Ground-state positivity for eight Pauli strings on four qubits

Each site has a spin ½ with Pauli matrices X, Y, Z, and a string is a product of these. Without a trial state, bound ⟨O⟩ from below in every ground state, for
  (a) H = −2X₁ − 3X₁X₂ + 4Z₁X₂ + 4X₂Z₄ − 3X₂Y₄ − X₁Z₂X₄ − 3Y₁X₃Z₄ − 4Z₁Z₃Z₄
    O = X₂Y₄
  (b) H = 3X₁ + X₁X₂ − Z₁X₂ + X₂Z₄ − 3X₂Y₄ − X₁Z₂X₄ + Y₁X₃Z₄ − 2Z₁Z₃Z₄
    O = X₂Y₄
  (c) H = 2X₁ − 3X₁X₂ − 3Z₁X₂ − 3X₂Z₄ + X₂Y₄ + 4X₁Z₂X₄ − 3Y₁X₃Z₄ − 4Z₁Z₃Z₄
    O = Y₁X₃Z₄
  (d) H = −X₁ + X₁X₂ − Z₁X₂ − X₂Z₄ + X₂Y₄ + X₁Z₂X₄ + Y₁X₃Z₄ − Z₁Z₃Z₄
    O = −Y₁X₃Z₄

Lower bounds are rounded down. Percentages come from the rounded numbers as printed.

(a) No operator A can lower a ground state's energy E₀, so ⟨A†[H, A]⟩ = ⟨A†(H − E₀)A⟩ ≥ 0. Write Re for the Hermitian part. Take
  A₁ = X₄ − 4iX₂Z₄
    [H, A₁] = 8iX₂Y₄ + 6iX₂Z₄ − 24X₄ − 6iY₁X₃Y₄ − 8iZ₁Z₃Y₄
    Re(A₁†[H, A₁]) = −48 − 8X₂Z₄ + 102X₂Y₄ + 6Y₁X₃Z₄ + 8Z₁Z₃Z₄
Let W = 7Re(A₁†[H, A₁]), and compare it with O term by term:
operator | coefficient in W | in 714·O
X₂Y₄ | 7·102 = 714 | 714
X₂Z₄ | 7·(−8) = −56 | 0
Y₁X₃Z₄ | 7·6 = 42 | 0
Z₁Z₃Z₄ | 7·8 = 56 | 0
1 | 7·(−48) = −336 | 0
So 714·O = W + 336 + 56X₂Z₄ − 42Y₁X₃Z₄ − 56Z₁Z₃Z₄. As ⟨W⟩ ≥ 0 and no string's mean exceeds 1 in size, ⟨O⟩ ≥ (336 − 56 − 42 − 56)/714 = 13/51 ≥ 0.2549.

Numerically (uncertified) the mean is 0.348, of which the bound proves 73%.

(b) Take
  A₁ = X₄ − 2iX₂Z₄
    [H, A₁] = 2iX₂Y₄ + 6iX₂Z₄ − 12X₄ + 2iY₁X₃Y₄ − 4iZ₁Z₃Y₄
    Re(A₁†[H, A₁]) = −24 − 2X₂Z₄ + 30X₂Y₄ − 2Y₁X₃Z₄ + 4Z₁Z₃Z₄
Let W = Re(A₁†[H, A₁]):
operator | in W | in 30·O
X₂Y₄ | 30 | 30
X₂Z₄ | −2 | 0
Y₁X₃Z₄ | −2 | 0
Z₁Z₃Z₄ | 4 | 0
1 | −24 | 0
So 30·O = W + 24 + 2X₂Z₄ + 2Y₁X₃Z₄ − 4Z₁Z₃Z₄. Thus ⟨O⟩ ≥ (24 − 2 − 2 − 4)/30 = 8/15 ≥ 0.5333.

Numerically the mean is 0.827, of which the bound proves 64%.

(c) Squares have nonnegative means in any state. A commutator with H has mean 0 in any eigenstate. Take
  A₁ = 5Z₃ − 2iY₁Y₃Z₄
    [H, A₁] = 8Z₁Y₃Z₄ − 12Z₁X₂Y₃Z₄ + 12X₁X₂Y₃Z₄ + 4Y₁X₂Y₃X₄ + 30iY₁Y₃Z₄ − 12Z₃
    Re(A₁†[H, A₁]) = −120 − 16X₁ + 24X₁X₂ + 24Z₁X₂ − 8X₂Y₄ + 174Y₁X₃Z₄
  A₂ = 3 + 8X₁ − 3iZ₁X₃Z₄ − 4X₂ + 4iY₁X₂
    A₂†A₂ = 114 − 48Y₁X₃Z₄ + 48X₁ − 64X₁X₂ − 64Z₁X₂ − 24X₂
  i[H, X₁X₂X₃Z₄]/2 = 3Y₁X₃Z₄ − X₁X₃X₄ − 3Z₁X₂, whose mean is 0
Let W = 3Re(A₁†[H, A₁]) + A₂†A₂ + 2(i[H, X₁X₂X₃Z₄]/2):
operator | in W | in 480·O
Y₁X₃Z₄ | 3·174 − 48 + 2·3 = 480 | 480
X₁ | 3·(−16) + 48 = 0 | 0
X₁X₂ | 3·24 − 64 = 8 | 0
Z₁X₂ | 3·24 − 64 + 2·(−3) = 2 | 0
X₂Y₄ | 3·(−8) = −24 | 0
X₂ | −24 | 0
X₁X₃X₄ | 2·(−1) = −2 | 0
1 | 3·(−120) + 114 = −246 | 0
So 480·O = W + 246 − 8X₁X₂ − 2Z₁X₂ + 24X₂Y₄ + 24X₂ + 2X₁X₃X₄. Thus ⟨O⟩ ≥ (246 − 8 − 2 − 24 − 24 − 2)/480 = 0.3875.

Numerically the mean is 0.657, of which the bound proves 59%.

(d) Take
  A₁ = 4Z₃ + iY₁Y₃Z₄
    [H, A₁] = 2Z₁Y₃Z₄ − 2Z₁X₂Y₃Z₄ − 2X₁X₂Y₃Z₄ − 2Y₁X₂Y₃X₄ − 8iY₁Y₃Z₄ − 2Z₃
    Re(A₁†[H, A₁]) = −16 + 2X₁ − 2X₁X₂ + 2Z₁X₂ − 2X₂Y₄ − 34Y₁X₃Z₄
  A₂ = 5 + 2Y₁X₃Z₄ − 2X₁ + 2X₁X₂ − 2Z₁X₂
    A₂² = 41 + 20Y₁X₃Z₄ − 20X₁ + 20X₁X₂ − 20Z₁X₂ − 8X₂
Let W = 10Re(A₁†[H, A₁]) + A₂²:
operator | in W | in 320·O
Y₁X₃Z₄ | 10·(−34) + 20 = −320 | −320
X₁ | 10·2 − 20 = 0 | 0
X₁X₂ | 10·(−2) + 20 = 0 | 0
Z₁X₂ | 10·2 − 20 = 0 | 0
X₂Y₄ | 10·(−2) = −20 | 0
X₂ | −8 | 0
1 | 10·(−16) + 41 = −119 | 0
So 320·O = W + 119 + 20X₂Y₄ + 8X₂. Thus ⟨O⟩ ≥ (119 − 20 − 8)/320 = 91/320 ≥ 0.2843.

Numerically the mean is 0.552, of which the bound proves 52%.